Checking a proposed bound for an Ising–XXZ model on a graph of five sites and five bonds

Each site has a spin ½ with Pauli matrices X, Y, Z, and a string is a product of these. A bound on the lowest eigenvalue E₀ is claimed by adding the numbered lines. Is the proof sound, and is the claim true?
  (a) H = Z₁Z₂ + Z₂Z₃ + Z₂Z₄ + Z₂Z₅ + Z₄Z₅ + 3X₂X₅ + 3Y₂Y₅
    (1) Z₂Z₄ + Z₂Z₅ + Z₄Z₅ ≥ −1, as the strings commute, and their product keeps the three terms from all being negative
    (2) Z₁Z₂ + 3X₂X₅ ≥ −√10, as these anticommute
    (3) Z₂Z₃ + 3Y₂Y₅ ≥ −3, as when one string is ±1 the rest have mean 0
    Claim: E₀ ≥ −4 − √10
  (b) H = −2Z₁Z₂ − 2Z₂Z₃ − 2Z₂Z₄ − 2Z₂Z₅ − 2Z₄Z₅ + 2X₁X₂ + 2Y₁Y₂ + X₄X₅ + Y₄Y₅
    (1) −2Z₁Z₂ + 2X₁X₂ + 2Y₁Y₂ ≥ −2, as one term is frustrated
    (2) −2Z₄Z₅ + X₄X₅ + Y₄Y₅ ≥ −2, as one term is frustrated
    (3) −Z₂Z₃ ≥ −1
    (4) −2Z₂Z₄ ≥ −2
    (5) −2Z₂Z₅ ≥ −2
    Claim: E₀ ≥ −9
  (c) H = 2Z₁Z₂ + 2Z₂Z₃ − Z₂Z₄ − Z₂Z₅ + Z₄Z₅ + X₄X₅ + Y₄Y₅ + X₁X₂ + Y₁Y₂
    (1) −Z₂Z₄ − Z₂Z₅ + Z₄Z₅ ≥ −1, as one term is frustrated
    (2) X₁X₂ ≥ −1
    (3) Y₁Y₂ + 2Z₂Z₃ ≥ −√5, as these anticommute
    (4) X₄X₅ ≥ −1
    (5) Y₄Y₅ ≥ −1
    Claim: E₀ ≥ −4 − √5
  (d) H = Z₁Z₂ + Z₂Z₃ + 2Z₂Z₄ + 2Z₂Z₅ + 2Z₄Z₅ + 2X₂X₅ + 2Y₂Y₅
    (1) 2Z₂Z₄ + 2Z₂Z₅ + 2Z₄Z₅ ≥ −2, as one term is frustrated
    (2) Z₁Z₂ + 2X₂X₅ + 2Y₂Y₅ ≥ −3, as these anticommute
    (3) Z₂Z₃ ≥ −1
    Claim: E₀ ≥ −6

Proved bounds are rounded outwards (lower ones down, upper ones up). Percentages come from the rounded numbers as printed.

(a) Line by line:
(1) (Z₂Z₄)(Z₂Z₅) = Z₄Z₅, so when the first two terms are negative the third is positive. The cheapest term to give up leaves −1.
(2) (Z₁Z₂ + 3X₂X₅)² = 10, so the minimum is −√10.
(3) (Z₂Z₃ + 3Y₂Y₅)² = 10, so the minimum is −√10, not −3. It is reached where no one string is ±1.
The left sides add up to H. With line (3) corrected, the argument proves only E₀ ≥ −1 − √10 − √10 = −1 − 2√10 ≥ −7.3246, against the claimed −4 − √10 ≈ −7.1623.

For an upper bound, take these blocks side by side (unnormalized, with Z = 1 on ↑):
  |↓⟩ on site 1, with ⟨Z₁⟩ = −1
  4|↑↓↓⟩ − 3|↓↓↑⟩ on sites 2, 4 and 5, with ⟨Z₂⟩ = ⟨Z₄Z₅⟩ = 7/25, ⟨X₂X₅⟩ = ⟨Y₂Y₅⟩ = −24/25, ⟨Z₂Z₄⟩ = −7/25, ⟨Z₂Z₅⟩ = −1
  |↓⟩ on site 3, with ⟨Z₃⟩ = −1
A term's mean is the product of its parts' means in the blocks. This gives ⟨H⟩ = (−1)·(7/25) + (7/25)·(−1) − 7/25 − 1 + 7/25 + 3·(−24/25) + 3·(−24/25) = −7.32. That is below the claimed bound, so the claim is false.

Hence −7.3246 ≤ E₀ ≤ −7.32, a gap of 0.063% of the trial energy's depth below the spectrum's mean (at 0). Numerically (uncertified) E₀ ≈ −7.32456, so the upper bound has all of the slack, but for rounding.

(b) Line by line:
(1) (−Z₁Z₂)(X₁X₂) = Y₁Y₂, so when the first two terms are negative the third is positive. The cheapest term to give up leaves −2.
(2) (−Z₄Z₅)(X₄X₅) = Y₄Y₅, so when the first two terms are negative the third is positive. The cheapest term to give up leaves −2.
(3) (−Z₂Z₃)² = 1, so the minimum is −1.
(4) (−2Z₂Z₄)² = 4, so the minimum is −2.
(5) (−2Z₂Z₅)² = 4, so the minimum is −2.
The left sides add up to H − (−Z₂Z₃), not to H. With the missing term bounded by its size, the argument proves only E₀ ≥ −2 − 2 − 1 − 2 − 2 − 1 = −10, against the claimed −9.

For an upper bound, take the uniform mixture with Z₁Z₂ = Z₂Z₃ = Z₂Z₅ = Z₄Z₅ = 1. Only products of the fixed strings have nonzero means, so ⟨Z₂Z₄⟩ = 1, ⟨X₁X₂⟩ = ⟨Y₁Y₂⟩ = ⟨X₄X₅⟩ = ⟨Y₄Y₅⟩ = 0. This gives ⟨H⟩ = −2 − 2 − 2 − 2 − 2 = −10. That is below the claimed bound, so the claim is false. The bounds meet, so E₀ = −10.

(c) Line by line:
(1) (−Z₂Z₄)(−Z₂Z₅) = Z₄Z₅, so when the first two terms are negative the third is positive. The cheapest term to give up leaves −1.
(2) (X₁X₂)² = 1, so the minimum is −1.
(3) (Y₁Y₂ + 2Z₂Z₃)² = 5, so the minimum is −√5.
(4) (X₄X₅)² = 1, so the minimum is −1.
(5) (Y₄Y₅)² = 1, so the minimum is −1.
The left sides add up to H − (2Z₁Z₂), not to H. With the missing term bounded by its size, the argument proves only E₀ ≥ −1 − 1 − √5 − 1 − 1 − 2 = −6 − √5 ≥ −8.2361, against the claimed −4 − √5 ≈ −6.2361.

For an upper bound, take these blocks side by side:
  2|↑↓↓⟩ − 5|↓↑↓⟩ on sites 1, 2 and 3, with ⟨Z₂⟩ = 21/29, ⟨X₁X₂⟩ = ⟨Y₁Y₂⟩ = −20/29, ⟨Z₁Z₂⟩ = −1, ⟨Z₂Z₃⟩ = −21/29
  |↑↓⟩ − |↓↑⟩ on sites 4 and 5, with ⟨Z₄⟩ = ⟨Z₅⟩ = 0, ⟨X₄X₅⟩ = ⟨Y₄Y₅⟩ = ⟨Z₄Z₅⟩ = −1
This gives ⟨H⟩ = 2·(−1) + 2·(−21/29) − 1 − 1 − 1 − 20/29 − 20/29 = −227/29 ≤ −7.8275. That is below the claimed bound, so the claim is false.

Hence −8.2361 ≤ E₀ ≤ −7.8275, a gap of 5.2% of the trial energy's depth below the spectrum's mean (at 0). Numerically E₀ ≈ −7.8284, so the lower bound has over 99% of the slack.

(d) Line by line:
(1) (Z₂Z₄)(Z₂Z₅) = Z₄Z₅, so when the first two terms are negative the third is positive. The cheapest term to give up leaves −2.
(2) X₂X₅ and Y₂Y₅ commute, and leave the cross term 2(2X₂X₅)(2Y₂Y₅) = −8Z₂Z₅. The square is 9 − 8Z₂Z₅, so the minimum is −√17, not −3.
(3) (Z₂Z₃)² = 1, so the minimum is −1.
The left sides add up to H. With line (2) corrected, the argument proves only E₀ ≥ −2 − √17 − 1 = −3 − √17 ≥ −7.1232, against the claimed −6.

For an upper bound, take these blocks side by side:
  |↓⟩ on site 1, with ⟨Z₁⟩ = −1
  3|↑↓↓⟩ − 2|↓↓↑⟩ on sites 2, 4 and 5, with ⟨Z₂⟩ = ⟨Z₄Z₅⟩ = 5/13, ⟨X₂X₅⟩ = ⟨Y₂Y₅⟩ = −12/13, ⟨Z₂Z₄⟩ = −5/13, ⟨Z₂Z₅⟩ = −1
  |↓⟩ on site 3, with ⟨Z₃⟩ = −1
This gives ⟨H⟩ = (−1)·(5/13) + (5/13)·(−1) + 2·(−5/13) + 2·(−1) + 2·(5/13) + 2·(−12/13) + 2·(−12/13) = −84/13 ≤ −6.4615. That is below the claimed bound, so the claim is false.

Hence −7.1232 ≤ E₀ ≤ −6.4615, a gap of 10% of the trial energy's depth below the spectrum's mean (at 0). Numerically E₀ ≈ −6.4721, so the lower bound has 98% of the slack.